A ground-state bootstrap for a spin-½ chain of period two with XYY, XZ, X and Z terms

Each cell n ∈ ℤ has two spins ½, with Pauli matrices (Xₙ, Yₙ, Zₙ) and (X′ₙ, Y′ₙ, Z′ₙ), and

H = Σₙ [X′ₙYₙ₊₁Y′ₙ₊₁ + 1.5 X′ₙZₙ₊₁ − X′ₙ − Z′ₙ].

Without a trial state, bound ⟨Z′ₙ⟩ and the energy per cell, e, in every translation-invariant ground state.

Bounds are rounded outwards (lower ones down, upper ones up). Widths and percentages come from the printed bounds.

A ground state is stationary and no local operator A can lower its energy, so ⟨[H, A]⟩ = 0 and ⟨A†[H, A]⟩ ≥ 0. For example,

[H, Xₙ] = 2i(1.5X′ₙ₋₁Yₙ − X′ₙ₋₁ZₙY′ₙ),
[H, Zₙ] = 2i(X′ₙ₋₁XₙY′ₙ),
[H, X′ₙ] = 2i(−Y′ₙ − X′ₙ₋₁YₙZ′ₙ),
[H, Z′ₙ] = 2i(Y′ₙ − 1.5Y′ₙZₙ₊₁ + X′ₙ₋₁YₙX′ₙ − Y′ₙYₙ₊₁Y′ₙ₊₁).

A semidefinite program over locally translation-invariant density matrices on four spins (ordered 1, 1′, 2, …) gives only ⟨Z′ₙ⟩ ≥ −1. Each line adds one equation, or the real part of one inequality, rescaled and with its strings translated to the origin. It was picked for its gain and brevity, from up to 12 violated ones tried at that step. Its value at the previous optimum and the program's new bound follow.
- A = 2X′₁ + iY′₁: ⟨2X′₁ + 10Z′₁ − 3X′₁Z₂ − 10X′₁Y₂Y′₂⟩ ≥ 8 (was −10.00), and now ⟨Z′ₙ⟩ ≥ −0.245.
- A = 2X′₁ + 2iY′₁ − Z′₁: ⟨12Z₁ + 14X′₁ + 20Z′₁ + 8Y₁Y′₁ − 15X′₁Z₂ − 6Z′₁Z₂ − 20X′₁Y₂Y′₂ − 4Z′₁Y₂Y′₂⟩ ≥ 24 (was 14.23), and now ⟨Z′ₙ⟩ ≥ −0.225.
- A = Y′₁X₂X′₂: ⟨X′₁X₂X′₂ − Y′₁X₂Y′₂ − Z′₁X₂X′₂ − Z′₁Z₂Z′₂⟩ = 0 (was −0.69), and now ⟨Z′ₙ⟩ ≥ −0.202.
- A = X₁Y′₁: ⟨2X₁X′₁ − 2X₁Z′₁ − 2X′₁Z₂ + 3X₁Z′₁Z₂ + 3X′₁Y₂Y′₂ + 2X₁Z′₁Y₂Y′₂⟩ = 0 (was −1.47), and now ⟨Z′ₙ⟩ ≥ −0.176.

Starting afresh from ⟨Z′ₙ⟩ ≤ 1:
- A = Y′₁Z₂: ⟨3Z′₁ + 2X′₁Z₂ − 2Z′₁Z₂⟩ = 0 (was 3.00), and now ⟨Z′ₙ⟩ ≤ 0.895.
- A = Y′₁X₂X′₂: ⟨X′₁X₂X′₂ − Y′₁X₂Y′₂ − Z′₁X₂X′₂ − Z′₁Z₂Z′₂⟩ = 0 (was −0.80), and now ⟨Z′ₙ⟩ ≤ 0.836.
- A = Y′₁X₂: ⟨X′₁X₂ − Z′₁X₂⟩ = 0 (was −0.27), and now ⟨Z′ₙ⟩ ≤ 0.830.
- A = Y₁X′₁: ⟨2Y₁Y′₁ + 2X′₁Z′₂ + 3X′₁X₂X′₂⟩ = 0 (was 0.46), and now ⟨Z′ₙ⟩ ≤ 0.822.

Starting afresh from e ≤ 2.814:
- A = 2X′₁ + 2iY′₁ − Z′₁: ⟨12Z₁ + 14X′₁ + 20Z′₁ + 8Y₁Y′₁ − 15X′₁Z₂ − 6Z′₁Z₂ − 20X′₁Y₂Y′₂ − 4Z′₁Y₂Y′₂⟩ ≥ 24 (was −52.99), and now e ≤ −0.578.
- A = Y′₁Z₂: ⟨3Z′₁ + 2X′₁Z₂ − 2Z′₁Z₂⟩ = 0 (was 1.93), and now e ≤ −0.596.
- A = X′₁ + iY′₁: ⟨2X′₁ + 4Z′₁ − 3X′₁Z₂ − 4X′₁Y₂Y′₂⟩ ≥ 4 (was 2.86), and now e ≤ −0.832.

The state may be averaged over complex conjugation and over the Pauli strings that commute with H, which settles many equations. With the remaining ones that fit the window (for single strings A within it), and the inequalities of all A on k adjacent spins, the bounds are as follows. Widths are those of e, relative to the estimate |e| ≈ 2.80172 from the trial state below.

spins | k | equations | ⟨Z′ₙ⟩ | e | width / |e| | time
4 | 1 | 15 | −0.060 to 0.801 | −2.810 to −0.985 | 65% | 0.2 s
5 | 2 | 70 | 0.3469 to 0.3543 | −2.80431 to −2.770 | 1.2% | 2 s

A matrix-product state of bond dimension 8 has ⟨Z′ₙ⟩ = 0.3528 and proves e ≤ −2.80172. On five spins:

conditions | ⟨Z′ₙ⟩
equations only | −0.757 to 0.757
equations, k = 1 | 0.052 to 0.757
equations, k = 2 | 0.3469 to 0.3543
e ≤ −2.80172 only | 0.308 to 0.399
equations, k = 2, e ≤ −2.80172 | 0.3514 to 0.3542

The interval from commutators, of width 0.0074, is 12 times narrower than the one from the trial energy, of width 0.091. On five spins positivity alone gives e ≥ −2.80506, and commutators raise that to −2.80431, closing about 22% of its gap to −2.80172. Without a trial state, the best bounds are 0.3469 ≤ ⟨Z′ₙ⟩ ≤ 0.3543 and −2.80431 ≤ e ≤ −2.770. They come from the first table's row for five spins. The programs' certificates are not printed.